Pairing of 8 active neutrons in orbits of a spherical Nilsson potential: quasi-spin bounds

Above a frozen core, the model keeps three levels (1d5/2, 0g7/2, 2s1/2) at ε = 0, 1, 2 MeV, with room for Ω = 3, 4, 1 time-reversed pairs. All 8 neutrons are paired (seniority 0). With p_j pairs in level j, and S₊ = Σ S_j₊ creating a pair in any state,
H = 2 p₂ + 4 p₃ − G S₊S₋, G = 0.6 MeV.
Bound the lowest energy E in this sector.

Bounds are rounded outwards (lower ones down, upper ones up), and the terms that go into them to the safe side. Gaps come from the printed numbers, unless stated otherwise.

The levels are quasi-spins 3/2, 2, 1/2, with S_j₊S_j₋ = p_j(Ω_j − p_j + 1). The Fermi sea p = (3, 1, 0) gives E ≤ 2 − 0.6·(3·1 + 1·4) = −2.2. The total quasi-spin is ≤ 4, so its Casimir gives S₊S₋ ≤ 4·5 = 20 and E ≥ 2 − 0.6·20 = −10. The state φ that attains 20 fills each level to 1/2, and has energy (1/2)·12 − 12 ≤ −6.00.

Cauchy–Schwarz. With weights w = 0.41, 0.46, 0.13 of sum 1, S₊S₋ ≤ Σ S_j₊S_j₋/w_j, so H ≥ Σ f_j(p_j) with convex f_j:
f₁ = −(0.6/0.41) p(4 − p), increments −4.39, −1.46, 1.46
f₂ = 2 p − (0.6/0.46) p(5 − p), increments −3.22, −0.61, 2.00, 4.61
f₃ = 4 p − (0.6/0.13) p(2 − p), increments −0.62
The 4 smallest increments end at −0.62 (next: −0.61) and give p = (2, 1, 1), so E ≥ −5.854 − 3.218 − 0.616 ≥ −9.69.

Schur complement. The state φ draws 4 of 8 places without replacement, so its energy variance is (4·4/7)·[32/8 − (12/8)²] ≤ 4. Orthogonal to φ the quasi-spin is ≤ 3, so S₊S₋ ≤ 3·4 and H ≥ 2 − 0.6·12 = −5.2. The lower root of (−6 − E)(−5.2 − E) = 4 gives E ≥ −7.64.

Two-level pieces. Write H as a sum of two pieces, each with one step of the spectrum and a share of G, so that E is at least the sum of their minima. With q pairs above level k, a piece is tridiagonal in q, for two quasi-spins that Perron–Frobenius makes maximal.
k | piece | quasi-spins | q | lowest ≥
1 | 2 q − 0.408 S₊S₋ | 3/2, 5/2 | 1 to 4 | −3.812
2 | 2 q − 0.192 S₊S₋ | 7/2, 1/2 | 0 to 1 | −3.333
Piece 1 has diagonal (−1.264, −0.896, 1.104, 4.736) and off-diagonal −0.408·(√24, 6, √24). Shifted by 3.812, its pivots are 2.55, 1.35, 0.471, 0.057 > 0.
Piece 2 has diagonal (−3.072, −1.072) and off-diagonal −0.192·(4). Shifted by 3.333, its pivots are 0.261, 0.0011 > 0.
Summing both, E ≥ −7.145.

Barta. No off-diagonal element of H is positive, so E is at least the least local energy Hψ/ψ of any ψ > 0. With the amplitude Π x_j^p_j on each placement of the 4 pairs, Hψ/ψ = Σ 2ε_j p_j − G[4 + (Σ p_j/x_j)(Σ (Ω_j − p_j) x_j)]. For x = 1, 0.66, 0.47, the five lowest of the 8 fillings p and the highest are
(0, 3, 1): 10 − 0.6·(4 + 6.6732·3.66) ≥ −7.055
(3, 1, 0): 2 − 0.6·(4 + 4.5152·2.45) ≥ −7.038
(0, 4, 0): 8 − 0.6·(4 + 6.0607·3.47) ≥ −7.019
(2, 2, 0): 4 − 0.6·(4 + 5.0304·2.79) ≥ −6.821
(1, 3, 0): 6 − 0.6·(4 + 5.5455·3.13) ≥ −6.815
(2, 1, 1): 6 − 0.6·(4 + 5.6429·2.98) ≥ −6.490
So E ≥ −7.055.

The projected BCS state (S₁₊ + 0.65 S₂₊ + 0.44 S₃₊)⁴|0⟩/4! has a squared norm of about 7.70, the t⁴ coefficient of (1 + t)³ (1 + 0.4225 t)⁴ (1 + 0.1936 t). It has ⟨p⟩ ≈ 2.02, 1.74, 0.241 and, from unrounded values, Σ 2ε_j⟨p_j⟩ ≤ 4.43652 and ⟨S₊S₋⟩ ≥ 18.73436, so E ≤ 4.43652 − 0.6·18.73436 ≤ −6.8040. Barta's least and greatest local energies Hψ/ψ for a converged ψ > 0 (8 components, 10 ms) give −6.8056 ≤ E ≤ −6.8055, with ⟨p⟩ ≈ 2.02, 1.74, 0.240. That upper bound is a gain of 4.6055 MeV on the sea, of which this projected state misses 0.033%.

The column G = 0.6 gives the gap from each lower bound above to −6.8055, as a share of that gain. The other two use their own gains, and retuned, unrounded bounds.
method | G = 0.15 | G = 0.6 | G = 2.4 | time
Casimir | 496% | 69% | 14% | <1 ms
Cauchy–Schwarz | 249% | 63% | 52% | 40 ms
Schur | 447% | 18% | 0.19% | <1 ms
two-level pieces | 54% | 7.4% | 0.39% | 10 ms
Barta | 54% | 5.4% | 0.27% | 20 ms